Young-diagram inequalities for an SU(4) strip with two sites, two triangles and three squares per cell

For each n ∈ ℤ, the sites aₙ and bₙ have four states (colours), P swaps two sites, and

H = Σₙ [2 [P(aₙ, bₙ) + P(bₙ, aₙ₊₁) + P(aₙ, bₙ₊₁) + P(bₙ, aₙ₊₂)] + P(aₙ, aₙ₊₂)].

Bound the ground-state energy per cell, e, in exact rationals.

Bounds are rounded outwards (lower ones down, upper ones up), but values after ≈ are rounded to the nearest. The gap and percentages come from the printed bounds.

Averaged over n, let x = ⟨P(aₙ, bₙ) + P(bₙ, aₙ₊₁)⟩/2, y = ⟨P(aₙ, bₙ₊₁) + P(bₙ, aₙ₊₂)⟩/2 and z = ⟨P(aₙ, aₙ₊₂)⟩, so that e = 4x + 4y + z. A block here is two groups of sites, with one coupling inside each and one between them. The sum P(A) of all swaps in a group equals Σ(column − row) over the boxes of its Young diagram, which has at most four rows and is written by row lengths. The swaps across are P(A; B) = P(A ∪ B) − P(A) − P(B), and α⊗β → γ gives the diagrams of A, B and A ∪ B. A block's lowest level, averaged over its images under the lattice's symmetries, is a linear inequality on the means, and a linear program combines these.

Single bonds give x ≥ −1, y ≥ −1 and z ≥ −1, so e ≥ −4 − 4 − 1 = −9. Such blocks of three or four gain nothing in x, y and z alone.

Blocks of five sites:
- P(a₁, a₂, a₃; b₁, b₂) is least for [21]⊗[11] → [2111], at −5 − 0 + 1 = −4, so 2x + y ≥ −2 (the last optimum had −3).
- P(a₁, b₁, b₄, a₅; a₃) is least for [211]⊗[1] → [2111], at −5 + 2 = −3, so y + z ≥ −3/2 (was −2).
Then e = 2(2x + y) + y + (y + z) ≥ −4 − 1 − 3/2 = −13/2 = −6.5. An optimal point is x = −1/2, y = −1, z = −1/2.

Blocks of six sites:
- P(a₁, b₁, b₂, b₃, b₄; a₃) is least for [221]⊗[1] → [2211], at −5 + 2 = −3, tied with [311]⊗[1] → [3111], so 2x + 2y + z ≥ −3 (was −7/2).
Then e = (2x + y) + (2x + 2y + z) + y ≥ −2 − 3 − 1 = −6. An optimal point is x = −1/2, y = −1, z = 0.

Bring in the uncoupled p = ⟨P(aₙ, aₙ₊₃)⟩, which must cancel in the end:
- P(a₁, b₂, b₃, b₄; a₃, a₄) is least for [211]⊗[2] → [2211], at −5 + 2 − 1 = −4, tied with [22]⊗[11] → [2211], [22]⊗[2] → [222] and [31]⊗[11] → [3111], so 4x + 2y + z + p ≥ −4.
- 2P(a₁, a₄; b₂) − P(a₁, a₄) is least for [11]⊗[1] → [111], at 2(−3 + 1) − (−1) = −3, tied with [2]⊗[1] → [21], so 4y − p ≥ −3.
Then e = (2/3)(2x + y) + (2/3)(2x + 2y + z) + (1/3)(4x + 2y + z + p) + (1/3)(4y − p) ≥ −4/3 − 2 − 4/3 − 1 = −17/3 ≈ −5.6667. An optimal point is x = −2/3, y = −2/3, z = −1/3, p = 1/3.

Bring in the uncoupled q = ⟨P(aₙ, aₙ₊₁)⟩, which must cancel in the end:
- P(a₁, b₁, b₂, b₃; a₂, a₃) is least for [211]⊗[2] → [2211], at −5 + 2 − 1 = −4, tied with [22]⊗[11] → [2211], [22]⊗[2] → [222] and [31]⊗[11] → [3111], so 4x + 2y + z + q ≥ −4.
- 2P(b₁, b₂, b₃; a₂, a₃) − P(a₂, a₃) is least for [111]⊗[2] → [2111], at 2(−5 + 3 − 1) − 1 = −7, tied with [21]⊗[11] → [2111] and [21]⊗[2] → [221], so 8x + 4y − q ≥ −7.
Then e = (1/2)(2x + 2y + z) + (3/8)(4x + 2y + z + p) + (1/8)(4x + 2y + z + q) + (1/8)(8x + 4y − q) + (3/8)(4y − p) ≥ −3/2 − 3/2 − 1/2 − 7/8 − 9/8 = −11/2 = −5.5. An optimal point is x = −1/2, y = −3/4, z = −1/2, p = 0, q = 0.

All two-group blocks of up to six among nine consecutive sites (ordered a₁, b₁, a₂, …), with 12 unknowns, stay at −11/2. The uncoupled p and q were picked with hindsight, by trying subsets of the means in this program's certificate.

From above, take products of antisymmetrized blocks. A swap is −1 inside one, and between blocks its mean is the chance of equal colours. Periods of 1, 2, 3 and 4 cells were searched.
- Single sites, repeated every three cells: give colour 1 to a₁, colour 2 to b₁, b₂, b₃, colour 3 to a₂ and colour 4 to a₃. Then x = 0, y = 0 and z = 0, so e ≤ 0.
- Pairs, repeated every four cells: antisymmetrize a₁b₁ in colours {1, 2}, a₂b₂ in colours {3, 4}, a₃b₃ in colours {3, 4} and a₄b₄ in colours {1, 2}. Then x = (−4×1 + 2×0 + 2×1/2)/8 = −3/8, y = (6×0 + 2×1/2)/8 = 1/8 and z = 0, so e ≤ −1.
- Up to four sites, repeated every two cells: antisymmetrize a₁b₁a₂b₂ in a singlet. Then x = (−3×1 + 1/4)/4 = −11/16, y = (−1 + 3×1/4)/4 = −1/16 and z = 1/4, so e ≤ −11/4 = −2.75.

Numerically, weighted clusters of 8 sites certify e ≥ −5.088 (1 s), and a matrix-product state of bond dimension 32 certifies e ≤ −3.717 (29 s). The gap between the rational bounds −11/2 and −11/4 is 2.75, about 46% of the best upper bound's depth below the infinite-temperature energy of 2.25.

The matrix-product state has x = −0.550, y = −0.315, z = −0.259, p = 0.228 and q = 0.296 (uncertified).

With coupling J on the z bonds, e = 4x + 4y + Jz. Keep to coupled pairs. Other blocks then matter too:
- P(a₁, b₁, b₂, b₃, a₅; a₃) is least for [221]⊗[1] → [2211], at −5 + 2 = −3, tied with [311]⊗[1] → [3111], so 2x + y + 2z ≥ −3.
- P(a₁, b₁, b₂, b₄, a₅; a₃) is least for [221]⊗[1] → [2211], at −5 + 2 = −3, tied with [311]⊗[1] → [3111], so x + 2y + 2z ≥ −3.

J | optimal x, y, z | e ≥
0 to 2 | −1/2, −1, 0 | −6
2 to 16/3 | −3/5, −3/5, −3/5 | −24/5 − (3/5)J
16/3 to 8 | −1/3, −1/3, −1 | −8/3 − J